Sharing out the kinetic energy in Li₃H₃¹¹⁺ as a piece of the diamond lattice

Nuclei 1–6, of charges 1, 3, 1, 3, 3, 1, are fixed at (0,2,1), (1,1,0), (1,3,2), (2,0,1), (3,1,2) and (4,2,1), in units of 0.6/√3. An electron in ℝ³, at distances r₁, …, r₆ from them, has H = −½Δ − 1/r₁ − 3/r₂ − 1/r₃ − 3/r₄ − 3/r₅ − 1/r₆ in atomic units. How well do fragments of fewer than 6 nuclei bound its ground energy E from below?

Bounds are rounded outwards (lower ones down, upper ones up). Gaps, and the percentages of them closed, come from the printed bounds.

The point group is C₁, and no two sites are equivalent. The distances are
site | to 1 | to 2 | to 3 | to 4 | to 5 | to 6
1 | 0 | 0.6 | 0.6 | 0.980 | 1.15 | 1.39
2 | 0.6 | 0 | 0.980 | 0.6 | 0.980 | 1.15
3 | 0.6 | 0.980 | 0 | 1.15 | 0.980 | 1.15
4 | 0.980 | 0.6 | 1.15 | 0 | 0.6 | 0.980
5 | 1.15 | 0.980 | 0.980 | 0.6 | 0 | 0.6
6 | 1.39 | 1.15 | 1.15 | 0.980 | 0.6 | 0

If H is an average of Hamiltonians with charges on fewer sites, E is at least the average of their ground energies, since H's ground state is a trial state for each of these fragments. Single atoms do best with charge 12 each and the weights 1/12, 1/4, 1/12, 1/4, 1/4 and 1/12, which gives E ≥ −72. For more sites, a search with linear programs picks weights, and charges in steps of 0.5. Beyond pairs it skips some sets of sites, favouring the most spread out. Pairs are certified in spheroidal coordinates, larger fragments by Birman–Schwinger.

With nearest-neighbour pairs:
−½Δ − 5/r₁ − 7/r₂ (sites 0.6 apart) ≥ −33.18, weight 2/35
−½Δ − 5/r₁ − 7/r₃ (sites 0.6 apart) ≥ −33.18, weight 1/7
−½Δ − 7/r₂ − 5/r₄ (sites 0.6 apart) ≥ −33.18, weight 13/35
−½Δ − 5/r₄ − 7/r₅ (sites 0.6 apart) ≥ −33.18, weight 8/35
−½Δ − 7/r₅ − 5/r₆ (sites 0.6 apart) ≥ −33.18, weight 1/5
The charges add up: (2/35)(5) + (1/7)(5) = 1 on {1}; (2/35)(7) + (13/35)(7) = 3 on {2}; (1/7)(7) = 1 on {3}; (13/35)(5) + (8/35)(5) = 3 on {4}; (8/35)(7) + (1/5)(7) = 3 on {5}; (1/5)(5) = 1 on {6}. So E ≥ −(2/35)(33.18) − (1/7)(33.18) − (13/35)(33.18) − (8/35)(33.18) − (1/5)(33.18) ≥ −33.18.

With all pairs:
−½Δ − 6/r₁ − 6/r₄ (sites 0.980 apart) ≥ −24.60, weight 1/6
−½Δ − 6/r₂ − 6/r₅ (sites 0.980 apart) ≥ −24.60, weight 1/2
−½Δ − 6/r₃ − 6/r₄ (sites 1.15 apart) ≥ −23.45, weight 1/6
−½Δ − 6/r₄ − 6/r₆ (sites 0.980 apart) ≥ −24.60, weight 1/6
The charges add up: (1/6)(6) = 1 on {1}; (1/2)(6) = 3 on {2}; (1/6)(6) = 1 on {3}; (1/6)(6) + (1/6)(6) + (1/6)(6) = 3 on {4}; (1/2)(6) = 3 on {5}; (1/6)(6) = 1 on {6}. So E ≥ −(1/6)(24.60) − (1/2)(24.60) − (1/6)(23.45) − (1/6)(24.60) ≥ −24.41.

With triples allowed, the search finds nothing better than −24.41.

With quadruples allowed, the search finds nothing better than −24.41.

All 6 nuclei together, with 8 Sturmian shells each, give −18.46 ≤ E ≤ −18.34 in 3.1 s. Gaps are measured from −18.34.
fragments | site sets tried | lower | gap/(−E) | previous gap closed | added time
atoms | 6 | −72 | 293% | – | –
nearest-neighbour pairs | 5 | −33.18 | 81% | 72% | 0.7 s
all pairs | 15 | −24.41 | 33% | 59% | 0.3 s
triples | 9 | −24.41 | 33% | 0% | 11 s
quadruples | 7 | −24.41 | 33% | 0% | 34 s

By weight, the chosen pairs are 1.01 apart, against 0.926 over all 15 pairs. Searching again without one pair takes −24.41 to −26.96 for {2,5}, −25.52 for {3,4}, −25.13 for {1,4} and −25.13 for {4,6}. The pair bound lets each fragment choose its own state, with these uncertified moments:
state | ⟨−½Δ⟩ | ⟨1/r⟩ at 1 | ⟨1/r⟩ at 2 | ⟨1/r⟩ at 3 | ⟨1/r⟩ at 4 | ⟨1/r⟩ at 5 | ⟨1/r⟩ at 6
{1,4}, charges 6, 6 | 16.4 | 3.42 | – | – | 3.42 | – | –
{2,5}, charges 6, 6 | 16.4 | – | 3.42 | – | – | 3.42 | –
{3,4}, charges 6, 6 | 17.1 | – | – | 3.37 | 3.37 | – | –
{4,6}, charges 6, 6 | 16.4 | – | – | – | 3.42 | – | 3.42
all 6 | 5.9 | 1.21 | 2.07 | 1.03 | 2.84 | 2.06 | 1.19
On average they pay 16.5 of kinetic energy for 40.9 of attraction, where the real state pays 5.9 for 24.2.